Slowest relaxation of a stirred mixture of 4 species

N particles react by
A + B ⇌ A + C, k = 6 forward, 2 back
A + B ⇌ A + D, k = 6 forward, 3 back
2B ⇌ B + C, k = 3 forward, 1 back
2B ⇌ C + D, k = 6 forward, 1 back
2B ⇌ 2D, k = 4 forward, 1 back
B + C ⇌ 2C, k = 9 forward, 3 back
C + D ⇌ 2D, k = 6 forward, 9 back
at rates k·nn′/N, or k·n(n − 1)/N for like reactants. Bound the master equation's least nonzero decay rate Δ, over all compositions, as N → ∞.

All bounds are rounded outwards (lower ones down, upper ones up). The percentage width comes from the printed bounds.

Write dp/dt = −Hp/N. Detailed balance holds at A:B:C:D = 2:1:3:2, so H is similar to a sum of positive terms hᵢⱼ, one for each pair of particles. It conserves n(B) + n(C) + n(D). Two particles: H = [[12,−2,−3], [−6,2,0], [−6,0,3]] on AB,AC,AD; H = [[26,−1,0,−1,−2], [−6,10,−6,0,0], [0,−9,6,0,0], [−12,0,0,7,−18], [−8,0,0,−6,20]] on BB,BC,CC,CD,DD; and H = 0 on any other pair. So a pair term has norm at most 28.491.

Upper bounds. The fractions obey a′ = 0, b′ = −12ab + 2ac + 3ad − 23b² − 8bc + 3c² + 2cd + 2d², c′ = 6ab − 2ac + 9b² + 8bc − 3c² − 7cd + 9d², d′ = 6ab − 3ad + 14b² + 5cd − 11d². Near an equilibrium, linear observables are eigenfunctions up to an error of order 1/√N, so each nonzero eigenvalue x of the linearized dynamics is at least Δ. Among the species present, its matrix is minus the Jacobian. For absent species it is instead minus the rate matrix of one such particle in that background, which counts as lost when a reaction leaves two of them. A search for equilibria with low x gave these examples. By composition A:B:C:D,
1:0:0:0 has [[0,0,0,0], [0,12,−2,−3], [0,−6,2,0], [0,−6,0,3]], x²(x² − 17x + 36) = 0, so Δ ≤ (17 − √145)/2 ≤ 2.47921.
0:1:3:2 has [[0,0,0,0], [0,70,−14,−14], [0,−42,24,−15], [0,−28,−10,29]]/6, x²(2x − 13)(x − 14) = 0, so Δ ≤ 13/2.
12:1:3:2 has [[0,0,0,0], [0,214,−38,−50], [0,−114,48,−15], [0,−100,−10,65]]/18, x²(6x² − 109x + 330) = 0, so Δ ≤ 3.839.
2:1:3:2 has [[0,0,0,0], [0,94,−18,−20], [0,−54,28,−15], [0,−40,−10,35]]/8, x²(16x² − 314x + 1245) = 0, so Δ ≤ 5.515.
1:1:3:2 has [[0,0,0,0], [0,82,−16,−17], [0,−48,26,−15], [0,−34,−10,32]]/7, x²(49x² − 980x + 4092) = 0, so Δ ≤ (70 − 2√202)/7 ≤ 5.940.

Lower bounds. H² sums products of pair terms that coincide (≥ 0), share one particle (T) or are disjoint (R ≥ 0). If T + tR ≥ κH for n particles and some fixed t, averaging over the n-subsets of N particles gives T + tR(n − 3)/(N − 3) ≥ κH(N − 2)/(n − 2). For large N the left side is at most H², so Δ ≥ κ/(n − 2). For n = 3, κ is the least generalized eigenvalue away from the zero mode. On the classes of connected states on which H acts:
AAB,AAC,AAD: H = [[24,−4,−6], [−12,4,0], [−12,0,6]], T = [[348,−56,−90], [−168,32,36], [−180,24,54]], κ² − 17κ + 36 = 0, κ = (17 − √145)/2
ABB,ABC,ABD,ACC,ACD,ADD: H = [[50,−3,−3,0,−1,−2], [−18,24,0,−10,−3,0], [−12,0,15,0,−2,−6], [0,−15,0,10,0,0], [−12,−6,−6,0,12,−18], [−8,0,−6,0,−6,26]], T = [[1560,−152,−132,24,−14,−42], [−912,448,54,−188,−51,78], [−528,36,108,0,22,−96], [216,−282,0,128,27,0], [−168,−102,66,36,82,−198], [−168,52,−96,0,−66,258]], κ = −2.124
BBB,BBC,BBD,BCC,BCD,BDD,CCC,CCD,CDD,DDD: H = [[78,−2,0,0,−1,−2,0,0,0,0], [−18,46,0,−8,0,0,0,−2,−2,0], [0,0,26,0,−1,0,0,0,−2,−6], [0,−24,0,26,0,0,−18,0,0,0], [−36,0,−6,0,17,−18,0,−6,0,0], [−24,0,0,0,−6,20,0,0,0,0], [0,0,0,−18,0,0,18,0,0,0], [0,−12,0,0,−9,0,0,20,−18,0], [0,−8,−12,0,0,0,0,−12,34,−54], [0,0,−8,0,0,0,0,0,−12,60]], T = [[4074,−176,6,10,−62,−104,0,10,4,0], [−1584,1354,24,−408,30,24,126,−66,−50,108], [36,16,44,0,−7,18,0,24,−6,−186], [270,−1224,0,782,0,0,−504,36,36,0], [−2232,120,−42,0,164,−132,0,−126,108,0], [−1248,32,36,0,−44,32,0,36,0,0], [0,378,0,−504,0,0,378,0,0,0], [540,−396,216,72,−189,162,0,266,−486,972], [144,−200,−36,48,108,0,0,−324,1198,−3618], [0,96,−248,0,0,0,0,144,−804,2724]], κ = −10.70
That proves nothing.
For n = 4, t = 1, κ is the least generalized eigenvalue away from the zero mode. On the classes of connected states on which H acts:
AAAB,AAAC,AAAD: H = [[36,−6,−9], [−18,6,0], [−18,0,9]], T + R = [[1044,−168,−270], [−504,96,108], [−540,72,162]], κ² − 34κ + 144 = 0, κ = 17 − √145
AABB,AABC,AABD,AACC,AACD,AADD: H = [[74,−5,−6,0,−1,−2], [−30,38,0,−14,−6,0], [−24,0,30,0,−4,−12], [0,−21,0,14,0,0], [−12,−12,−12,0,17,−18], [−8,0,−12,0,−6,32]], T + R = [[4392,−456,−498,64,−4,−48], [−2736,1420,216,−520,−216,156], [−1992,144,834,0,−36,−444], [576,−780,0,336,90,0], [−48,−432,−108,120,274,−324], [−192,104,−444,0,−108,660]], κ = 1.399
the 10 states connected to ABBB: κ = −2.208
the 15 states connected to BBBB: κ = −9.033
That proves nothing.

Lower bounds on Δ as n grows. Knabe's version uses only the n-particle gap ε and the pair term's norm, and the other columns are κ/(n − 2):
n | largest matrix | gap ε of H ≥ | Knabe (ε − 28.491)/(n − 2) | t = 0 | t = 1 | t = 100 | seconds
3 | 10 | 2.331 | none | fails (≈ −11) | fails (≈ −11) | fails (≈ −11) | 0.02
4 | 15 | 4.698 | none | fails (≈ −6.2) | fails (≈ −4.5) | 2.47920 | 0.04
5 | 21 | 7.596 | none | fails (≈ −4.3) | fails (≈ −2.4) | 2.47920 | 0.04
7 | 36 | 14.87 | none | fails (≈ −2.6) | fails (≈ −0.25) | 2.47920 | 0.06
10 | 66 | 22.31 | none | fails (≈ −1.4) | 1.56 | 2.47920 | 0.1
15 | 136 | 34.7 | 0.477 | fails (≈ −0.46) | 2.47920 | 2.47920 | 0.3
25 | 351 | 59.5 | 1.34 | 0.273 | 2.47920 | 2.47920 | 3

So 2.47920 ≤ Δ ≤ 2.47921, a width of under 0.001% of the upper bound. A worst state (uncertified) at n = 25, t = 100 has mean composition 96:≈0:2:2%, against 100:0:0:0% for the best equilibrium above.